Pairing of 7 active neutrons in the orbits above ¹³²Sn: quasi-spin bounds

Above a frozen core, the model keeps four levels (f7/2, p3/2, p1/2, h9/2) at ε = 0, 0.9, 1.4, 1.6 MeV, with room for 4, 2, 1, 5 time-reversed pairs. Of the 7 neutrons, one in f7/2 stays unpaired (seniority 1), and its fixed energy 0 is left out. With p_j pairs in level j, and S₊ = Σ S_j₊ creating a pair in any state,
H = 1.8 p₂ + 2.8 p₃ + 3.2 p₄ − G S₊S₋, G = 0.8 MeV.
Bound the lowest energy E in this sector.

Bounds are rounded outwards (lower ones down, upper ones up), and the terms that go into them to the safe side. Gaps come from the printed numbers, unless stated otherwise.

Blocking leaves Ω = 3, 2, 1, 5 places for 3 pairs. The levels are quasi-spins 3/2, 1, 1/2, 5/2, with S_j₊S_j₋ = p_j(Ω_j − p_j + 1). The Fermi sea p = (3, 0, 0, 0) gives E ≤ 0 − 0.8·(3·1) = −2.4. The total quasi-spin is ≤ 11/2, so its Casimir gives S₊S₋ ≤ 3·9 = 27 and E ≥ 0 − 0.8·27 = −21.6. The state φ that attains 27 fills each level to 3/11, and has energy (3/11)·22.4 − 21.6 ≤ −15.49.

Cauchy–Schwarz. With weights w = 0.3, 0.21, 0.09, 0.4 of sum 1, S₊S₋ ≤ Σ S_j₊S_j₋/w_j, so H ≥ Σ f_j(p_j) with convex f_j:
f₁ = −(0.8/0.3) p(4 − p), increments −8.00, −2.67, 2.67
f₂ = 1.8 p − (0.8/0.21) p(3 − p), increments −5.82, 1.80
f₃ = 2.8 p − (0.8/0.09) p(2 − p), increments −6.09
f₄ = 3.2 p − (0.8/0.4) p(6 − p), increments −6.80, −2.80, 1.20, 5.20, 9.20
The 3 smallest increments end at −6.09 (next: −5.82) and give p = (1, 0, 1, 1), so E ≥ −8 + 0 − 6.089 − 6.8 ≥ −20.89.

Schur complement. The state φ draws 3 of 11 places without replacement, so its energy variance is (3·8/10)·[65.52/11 − (22.4/11)²] ≤ 4.344. Orthogonal to φ the quasi-spin is ≤ 9/2, so S₊S₋ ≤ 2·8 and H ≥ 0 − 0.8·16 = −12.8. With φ's energy rounded down, the lower root of (−15.491 − E)(−12.8 − E) = 4.344 gives E ≥ −16.63.

Barta. No off-diagonal element of H is positive, so E is at least the least local energy Hψ/ψ of any ψ > 0. With the amplitude Π x_j^p_j on each placement of the 3 pairs, Hψ/ψ = Σ 2ε_j p_j − G[3 + (Σ p_j/x_j)(Σ (Ω_j − p_j) x_j)]. For x = 1, 0.794, 0.715, 0.686, the five lowest of the 15 fillings p and the highest are
(3, 0, 0, 0): 0 − 0.8·(3 + 3·5.733) ≥ −16.160
(0, 0, 0, 3): 9.6 − 0.8·(3 + 4.3732·6.675) ≥ −16.153
(0, 2, 1, 0): 6.4 − 0.8·(3 + 3.9175·6.43) ≥ −16.152
(0, 2, 0, 1): 6.8 − 0.8·(3 + 3.97662·6.459) ≥ −16.148
(0, 0, 1, 2): 9.2 − 0.8·(3 + 4.31406·6.646) ≥ −16.137
(1, 0, 0, 2): 6.4 − 0.8·(3 + 3.91546·6.361) ≥ −15.925
So E ≥ −16.160.

Two-level pieces. Write H as a sum of three pieces, each with one step of the spectrum and a share of G, so that E is at least the sum of their minima. With q pairs above level k, a piece is tridiagonal in q, for two quasi-spins that Perron–Frobenius makes maximal.
k | piece | quasi-spins | q | lowest ≥
1 | 1.8 q − 0.448 S₊S₋ | 3/2, 4 | 0 to 3 | −8.509
2 | 1 q − 0.256 S₊S₋ | 5/2, 3 | 0 to 3 | −5.489
3 | 0.4 q − 0.096 S₊S₋ | 3, 5/2 | 0 to 3 | −2.135
Piece 1 has diagonal (−1.344, −3.576, −4.016, −2.664) and off-diagonal −0.448·(√24, √56, √54). Shifted by 8.509, its pivots are 7.17, 4.26, 1.86, 0.0027 > 0.
Piece 2 has diagonal (−2.304, −2.584, −1.84, −0.072) and off-diagonal −0.256·(√54, √80, √60). Shifted by 5.489, its pivots are 3.19, 1.79, 0.726, 0.0033 > 0.
Piece 3 has diagonal (−1.152, −1.04, −0.544, 0.336) and off-diagonal −0.096·(√60, √80, √54). Shifted by 2.135, its pivots are 0.983, 0.532, 0.206, 0.060 > 0.
Summing all three, E ≥ −16.133.

The projected BCS state (S₁₊ + 0.8 S₂₊ + 0.72 S₃₊ + 0.69 S₄₊)³|blocked⟩/3! has a squared norm of about 44.3, the t³ coefficient of (1 + t)³ (1 + 0.64 t)² (1 + 0.5184 t) (1 + 0.4761 t)⁵. It has ⟨p⟩ ≈ 1.15, 0.548, 0.230, 1.07 and, from unrounded values, Σ 2ε_j⟨p_j⟩ ≤ 5.0632 and ⟨S₊S₋⟩ ≥ 26.33863, so E ≤ 5.0632 − 0.8·26.33863 ≤ −16.0077. Barta's least and greatest local energies Hψ/ψ for a converged ψ > 0 (15 components, 10 ms) give −16.0082 ≤ E ≤ −16.0081, with ⟨p⟩ ≈ 1.15, 0.552, 0.230, 1.07. That upper bound is a gain of 13.6081 MeV on the sea, of which this projected state misses 0.0029%.

The column G = 0.8 gives the gap from each lower bound above to −16.0081, as a share of that gain. The other two use their own gains, and retuned, unrounded bounds.
method | G = 0.2 | G = 0.8 | G = 3.2 | time
Casimir | 426% | 41% | 8.5% | <1 ms
Cauchy–Schwarz | 55% | 36% | 26% | 40 ms
Schur | 283% | 4.6% | 0.033% | <1 ms
Barta | 47% | 1.1% | 0.044% | 20 ms
two-level pieces | 37% | 0.92% | 0.043% | 20 ms